Density-matrix conditions for an 11-site piece of the triangular lattice in the Hubbard model

The sites, with one orbital each, lie on a triangular grid:

   1   2   3   4   5
 6   7           8   9  10
                      11

The 15 nearest-neighbour bonds are 1–2–3–4–5, 6–7, 8–9–10–11, 1–6, 1–7, 2–7, 4–8, 5–8, 5–9 and 9–11. The Hamiltonian is H = −t Σ hᵢⱼ + U Σ nᵢ↑nᵢ↓, where hᵢⱼ = Σσ (c†ᵢσ cⱼσ + h.c.) hops along a bond. Here t = 1 and U = 12, so energies are in units of t.

We bound E₀, the lowest energy of this finite lattice model with six electrons and any spin, by minimizing ⟨H⟩ under conditions that every two-electron density matrix obeys. The dual solutions are verified in interval arithmetic.

Bounds are rounded outwards (lower ones down, upper ones up). Gaps, gains and their percentages come from the printed numbers, and those marked ≤ are rounded up.

The one-electron levels are −2.903, −2.636, −1.652, −0.806, 0.222, 1 (four times), 1.709 and 2.066, so six free electrons close a shell below a gap of 0.846. The best determinant found, which breaks spin symmetry with |n↑ − n↓| up to 0.71, gives E₀ ≤ −7.740 and a Lanczos vector of spin 0 over 27,225 determinants gives E₀ ≤ −10.511, a correlation energy of 2.771.

Averaged over spin rotations and the eight permutations of the sites that preserve H, the one- and two-electron density matrices have 1447 distinct entries, which fix ⟨H⟩ and are tied by ⟨Σnᵢ⟩ = 6 and ⟨c†c(Σnᵢ − 6)⟩ = 0. Condition D asks for ⟨A†A⟩ ≥ 0 for every combination A of products cc, which gives blocks of 66 singlet and 55 triplet pairs. Alone, it lets all 15 electron pairs take the ground state of two electrons with the one-body terms divided by 5. That energy is at least −1.1090 for a singlet and −1.1080 for a triplet, so E₀ ≥ 15×(−1.1090) = −16.6350. This puts 3.71 electrons in one orbital.

Q does the same for c†c†, and G for c†c less a constant, with 121 charge and 121 spin operators. T1 and T2 ask for ⟨A†A + AA†⟩ ≥ 0 with A made of ccc or of c†cc, in which three-electron terms cancel. Here their terms lie on at most two sites or on one of the 18 connected triples. Symmetry splits the blocks further.

conditions | largest block | seconds | E₀ ≥ | gap/correlation energy
DQ | 39 | 1.4 | −12.923 | 87%
DG | 67 | 3.2 | −11.034 | 19%
DQG | 67 | 4.1 | −10.934 | 15%
DQG + T1 | 76 | 4.4 | −10.871 | 13%
DQG + T2 terms within a bond | 67 | 4.5 | −10.898 | 14%
DQG + T2 terms on any two sites | 185 | 6.0 | −10.779 | 9.7%
DQG + T1 + T2 | 236 | 12 | −10.638 | 4.6%

The optima found violate the missing conditions by these lowest eigenvalues, for A with a unit vector of coefficients over distinct products of spin orbitals.

optimum | Q (singlet, triplet) | G (charge, spin) | T1 (spin ½, 3/2) | T2 (spin ½, 3/2)
D | −2.0, −2.0 | −5.8, −7.4 | −1.9, −0.50 | −3.2, −2.8
DQ | imposed | −0.15, −0.32 | −0.052, −0.025 | −0.31, −0.31
DG | −0.081, ≥ 0 | imposed | −0.065, ≥ 0 | −0.050, −0.018
DQG | imposed | imposed | −0.015, ≥ 0 | −0.029, −0.010
DQG + T1 | imposed | imposed | imposed | −0.028, −0.011

A most violated T2 operator at the DQG optimum has 3%, 66% and 31% of its weight on one, two and three sites. Of the 0.296 that T1 and T2 gain together, T1 alone brings 21% and T2 within bonds 12%. Taking one block out of DQG lowers its unrounded bound by 8.447 for D's singlets, 0.659 for G's spin block, 0.100 for Q's singlets, 0.073 for G's charge block and 0.029 for D's triplets, and by under 0.001 for Q's triplets. Some of the uncertified optimal moments compare with the symmetry-averaged trial state's as follows.

moment | DQ | DQG | all five | trial state
⟨n₁⟩ | 0.567 | 0.552 | 0.547 | 0.547
⟨n₂⟩ | 0.519 | 0.533 | 0.505 | 0.491
⟨n₃⟩ | 0.437 | 0.563 | 0.559 | 0.552
⟨n₄⟩ | 0.593 | 0.566 | 0.557 | 0.557
⟨n₅⟩ | 0.553 | 0.528 | 0.541 | 0.536
⟨n₁↑n₁↓⟩ | 0.002 | 0.009 | 0.012 | 0.012
⟨n₂↑n₂↓⟩ | 0.001 | 0.006 | 0.007 | 0.007
⟨n₃↑n₃↓⟩ | 0.0003 | 0.001 | 0.002 | 0.003
⟨n₄↑n₄↓⟩ | 0.002 | 0.008 | 0.011 | 0.012
⟨n₅↑n₅↓⟩ | 0.001 | 0.007 | 0.009 | 0.010
⟨h₁₂⟩ | 0.894 | 0.774 | 0.781 | 0.786
⟨h₁₆⟩ | 0.917 | 0.850 | 0.850 | 0.856
⟨h₁₇⟩ | 1.009 | 0.886 | 0.885 | 0.888
⟨h₂₃⟩ | 0.592 | 0.665 | 0.608 | 0.547
⟨h₃₄⟩ | 0.807 | 0.751 | 0.749 | 0.759
⟨S₁·S₂⟩ | −0.188 | −0.109 | −0.101 | −0.099
⟨S₁·S₆⟩ | −0.175 | −0.116 | −0.118 | −0.119
⟨S₁·S₇⟩ | −0.284 | −0.162 | −0.166 | −0.169
⟨S₂·S₃⟩ | −0.043 | −0.044 | −0.029 | −0.025
natural occupation 2 | 1.938 | 1.777 | 1.764 | 1.754
natural occupation 3 | 1.703 | 1.434 | 1.514 | 1.605
natural occupation 4 | 0.062 | 0.322 | 0.295 | 0.243
natural occupation 5 | 0.062 | 0.141 | 0.117 | 0.116

As the electron number N varies, the first three rungs give these lower bounds.

N | best determinant | trial spin | E₀ ≤ | DQ | DG | DQG | last gap/correlation energy
2 | −5.53961 | 0 | −5.55368 | −5.55370 | −5.55370 | −5.55369 | ≤0.08%
3 | −7.191 | 1/2 | −7.660 | −7.868 | −7.697 | −7.677 | 3.6%
4 | −8.029 | 0 | −9.242 | −10.079 | −9.328 | −9.305 | 5.2%
5 | −8.109 | 1/2 | −10.157 | −11.677 | −10.429 | −10.378 | 11%
6 | −7.740 | 0 | −10.511 | −12.923 | −11.034 | −10.934 | 15%
7 | −7.132 | 1/2 | −10.248 | −13.581 | −11.139 | −10.947 | 22%
8 | −6.327 | 0 | −9.313 | −13.679 | −10.729 | −10.396 | 36%